Building Bazley's bound for ¹Σ⁺, ³Σ⁺ and ³Π in BLiH⁷⁺ (line with spacings R and 2R, R = 0.8 bohr)

Two electrons move in the continuum around fixed nuclei: B, Li and H lie on a line in that order, with spacings R and 2R, where R = 0.8. In atomic units Ĥ = h₁ + h₂ + 1/r₁₂, with h = −∇²/2 − 5/r_B − 3/r_Li − 1/r_H. Energies omit the nuclear repulsion, 15/0.8 + 3/1.6 + 5/2.4 ≈ 22.708. The point group is C∞v, of whose rotations about the z axis only multiples of 45° are used to sort the states. In each of the sectors ¹Σ⁺ (totally symmetric), ³Σ⁺ and ³Π (transforming like x), the levels are E₀ ≤ E₁ ≤ …, with each multiplet counted once. Which configurations carry the lower bound on E₀?

Bounds are rounded outwards (lower ones down, upper ones up). Gaps and percentages come from the printed numbers.

The states of h below −1.99 are counted by the eigenvalues above 1 of its Birman–Schwinger kernel. Expanding that in 1950 Sturmians, with a bound on the rest, shows that eigenvalue number 30 is at most 0.981, so there are only 29: 9×σ + 6×π + 3×δ + φ. Gaussian orbitals |i⟩ approximate those, and 3×σ + 2×π more, marked °, allow for correlation. Bounds on their residuals prove h ≥ Σ eᵢ|i⟩⟨i| − 1.99(1 − P), where P projects on all 36. These are the main ones used below, with their radius about the centre of charge, their mean inverse distance from each kind of centre (which shows where they sit) and their e:

orbital | √⟨r²⟩ | ⟨1/r_B⟩ | ⟨1/r_Li⟩ | ⟨1/r_H⟩ | e
1σ | 0.602 | 4.87 | 1.37 | 0.43 | −16.803
2σ | 0.563 | 1.61 | 3.25 | 0.59 | −10.538
1π | 0.931 | 1.41 | 1.18 | 0.46 | −6.646
3σ | 1.31 | 1.33 | 0.85 | 0.41 | −5.706
4σ | 1.3 | 1.00 | 1.10 | 0.94 | −4.929
2π | 1.4 | 0.91 | 0.95 | 0.55 | −4.193
3π | 2.0 | 0.71 | 0.66 | 0.38 | −3.376
6σ | 2.0 | 0.67 | 0.75 | 1.17 | −3.231
7σ | 2.4 | 0.67 | 0.52 | 0.36 | −2.955
6π | 3.4 | 0.43 | 0.42 | 0.28 | −2.039
10σ° | 1.4 | 1.76 | 1.61 | 0.55 | −1.552
11σ° | 1.2 | 3.95 | 2.03 | 0.46 | −0.999
7π° | 1.4 | 1.86 | 1.45 | 0.48 | −0.598
12σ° | 1.4 | 2.28 | 2.50 | 0.51 | −0.463
8π° | 1.6 | 1.66 | 1.35 | 0.43 | −0.101

Without repulsion a configuration has its bare energy, the sum of its e. A state with an electron outside P is only known to lie above −16.803 − 1.99 = −18.793, a ceiling on every bound from these orbitals. Bazley's projection restores part of the repulsion: by Cauchy–Schwarz, 1/r₁₂ is at least the operator that is (Q r₁₂ Q)⁻¹ on a set Q of configurations and 0 elsewhere, so that replacement lowers every level. A bound is set either by an eigenvalue of the matrix inside Q or by something left outside. Q starts from the lowest configuration. Each later step adds the lowest one outside if that holds the bound down, and otherwise the one that gains most at that step. The first few give a certificate: with their bare energies D on a diagonal and a rounded matrix M ≥ Q r₁₂ Q, completing squares in D + M⁻¹ − x leaves as many negative ones as there are eigenvalues below x. That is done with the exact M⁻¹ and shown rounded, without terms under 0.0005, and rounding M and x can leave it a little below the table's row for the same configurations. The conclusions use each table's last row, and not these short certificates.

¹Σ⁺ has 12·13/2 (σ⊗σ) + 8·9/2 (π⊗π) + 3·4/2 (δ⊗δ) + 1·2/2 (φ⊗φ) = 121 configurations. From above, 256 correlated Gaussians give −30.7465, which leaves 2.8595 to recover from bare (1σ)².

added to Q | its bare energy | bound set by | E₀ ≥ | recovered
(1σ)² | −16.803 − 16.803 = −33.606 | Q's matrix | −31.403 | 77.0%
1σ 2σ | −16.803 − 10.538 = −27.341 | Q's matrix | −31.343 | 79.1%
1σ 3σ | −16.803 − 5.706 = −22.509 | Q's matrix | −31.301 | 80.6%
1σ 11σ° | −16.803 − 0.999 = −17.802 | Q's matrix | −31.259 | 82.1%
1σ 7σ | −16.803 − 2.955 = −19.758 | Q's matrix | −31.229 | 83.1%
1σ 4σ | −16.803 − 4.929 = −21.732 | Q's matrix | −31.200 | 84.1%
1σ 12σ° | −16.803 − 0.463 = −17.266 | Q's matrix | −31.170 | 85.2%
all 121 |  | Q's matrix | −31.004 | 91.0%

For the first three, with x = −31.309:

rows of M | rows of M⁻¹, to four decimals | diagonal of D + M⁻¹ − x
0.455  −0.112  −0.107 | 2.3200  0.3019  0.2037 | 0.0230
−0.112  0.804  0.084 | 0.3019  1.2931  −0.0698 | 5.2611
−0.107  0.084  1.094 | 0.2037  −0.0698  0.9394 | 9.7394

The quadratic form is about 9.739(v₃ + 0.021v₁ − 0.007v₂)² + 5.261(v₂ + 0.058v₁)² + 0.0013v₁². Outside Q nothing is below 1σ 4σ at −21.732, so E₀ ≥ −31.309, against the table's −31.301.

³Σ⁺ has 12·11/2 (σ⊗σ) + 8·7/2 (π⊗π) + 3·2/2 (δ⊗δ) = 97 configurations. From above, 256 correlated Gaussians give −26.0971, which leaves 1.2439 to recover from bare 1σ 2σ.

added to Q | its bare energy | bound set by | E₀ ≥ | recovered
1σ 2σ | −16.803 − 10.538 = −27.341 | Q's matrix | −26.231 | 89.2%
1σ 4σ | −16.803 − 4.929 = −21.732 | Q's matrix | −26.215 | 90.5%
2σ 3σ | −10.538 − 5.706 = −16.244 | Q's matrix | −26.205 | 91.3%
1σ 6σ | −16.803 − 3.231 = −20.034 | Q's matrix | −26.197 | 92.0%
1σ 10σ° | −16.803 − 1.552 = −18.355 | Q's matrix | −26.183 | 93.1%
2σ 10σ° | −10.538 − 1.552 = −12.090 | Q's matrix | −26.175 | 93.7%
1σ 3σ | −16.803 − 5.706 = −22.509 | Q's matrix | −26.169 | 94.2%
all 97 |  | Q's matrix | −26.121 | 98.1%

For the first three, with x = −26.206:

rows of M | rows of M⁻¹, to four decimals | diagonal of D + M⁻¹ − x
0.901  −0.148  −0.114 | 1.1389  0.1086  0.0883 | 0.0039
−0.148  1.521  0.039 | 0.1086  0.6683  −0.0096 | 5.1423
−0.114  0.039  1.422 | 0.0883  −0.0096  0.7106 | 10.6726

The quadratic form is about 10.673(v₃ + 0.008v₁ − 0.001v₂)² + 5.142(v₂ + 0.021v₁)² + 0.0009v₁². Outside Q nothing is below 1σ 3σ at −22.509, so E₀ ≥ −26.206, against the table's −26.205.

³Π has 12·8 (σ⊗π) + 8·3 (π⊗δ) + 3·1 (δ⊗φ) = 123 configurations. From above, 256 correlated Gaussians give −22.2366, which leaves 1.2124 to recover from bare 1σ 1π.

added to Q | its bare energy | bound set by | E₀ ≥ | recovered
1σ 1π | −16.803 − 6.646 = −23.449 | Q's matrix | −22.388 | 87.5%
1σ 3π | −16.803 − 3.376 = −20.179 | Q's matrix | −22.363 | 89.6%
1σ 8π° | −16.803 − 0.101 = −16.904 | Q's matrix | −22.352 | 90.5%
1σ 6π | −16.803 − 2.039 = −18.842 | Q's matrix | −22.338 | 91.6%
1π 3σ | −6.646 − 5.706 = −12.352 | Q's matrix | −22.329 | 92.4%
1σ 2π | −16.803 − 4.193 = −20.996 | Q's matrix | −22.320 | 93.1%
1σ 7π° | −16.803 − 0.598 = −17.401 | Q's matrix | −22.316 | 93.5%
all 123 |  | Q's matrix | −22.266 | 97.6%

For the first three, with x = −22.354:

rows of M | rows of M⁻¹, to four decimals | diagonal of D + M⁻¹ − x
0.943  −0.220  −0.092 | 1.1056  0.1468  0.1116 | 0.0106
−0.220  1.848  −0.252 | 0.1468  0.5760  0.1276 | 2.7510
−0.092  −0.252  1.243 | 0.1116  0.1276  0.8386 | 6.2886

The quadratic form is about 6.289(v₃ + 0.018v₁ + 0.020v₂)² + 2.748(v₂ + 0.053v₁)² + 0.0010v₁². Outside Q nothing is below 1σ 2π at −20.996, so E₀ ≥ −22.354, against the table's −22.352.

Taking out of the full Q every configuration with an orbital of one symmetry lowers the bounds by:

orbitals | ¹Σ⁺ | ³Σ⁺ | ³Π
σ | 2.602 (to bare (1σ)²) | 1.220 (to bare 1σ 2σ) | 1.183 (to bare 1σ 1π)
π | 0.062 | 0.007 | 1.183 (to bare 1σ 1π)
δ | under 0.001 | under 0.001 | 0.005
φ | under 0.001 | unused | under 0.001

The full bounds took 37 s. In the vector that attains each (uncertified), the slack comes from the projected repulsion and from replacing h by e. Those two parts reach from the unrounded bound up to that vector's own true energy, and so need not add up to the gap to the Gaussians' upper bound. That gap is also given relative to the ionization energy (the ion's ground energy, from a separate trial function, less this level's upper bound: −16.801 + 30.746 = 13.945 for ¹Σ⁺, −16.801 + 26.097 = 9.296 for ³Σ⁺, −16.801 + 22.236 = 5.435 for ³Π).

sector | leading weights | true − projected repulsion | ⟨h₁ + h₂⟩ − bare | gap
¹Σ⁺ | (1σ)² 0.989, 1σ 2σ 0.0066, 1σ 3σ 0.0015 | 2.7692 − 2.5054 = 0.2638 | 0.0152 | 0.2575 (1.8%)
³Σ⁺ | 1σ 2σ 0.997, 1σ 4σ 0.00096 | 1.2172 − 1.2026 = 0.0146 | 0.0102 | 0.0239 (0.26%)
³Π | 1σ 1π 0.988, 1σ 3π 0.0048, 1σ 2π 0.0046 | 1.1658 − 1.1401 = 0.0257 | 0.0089 | 0.0294 (0.54%)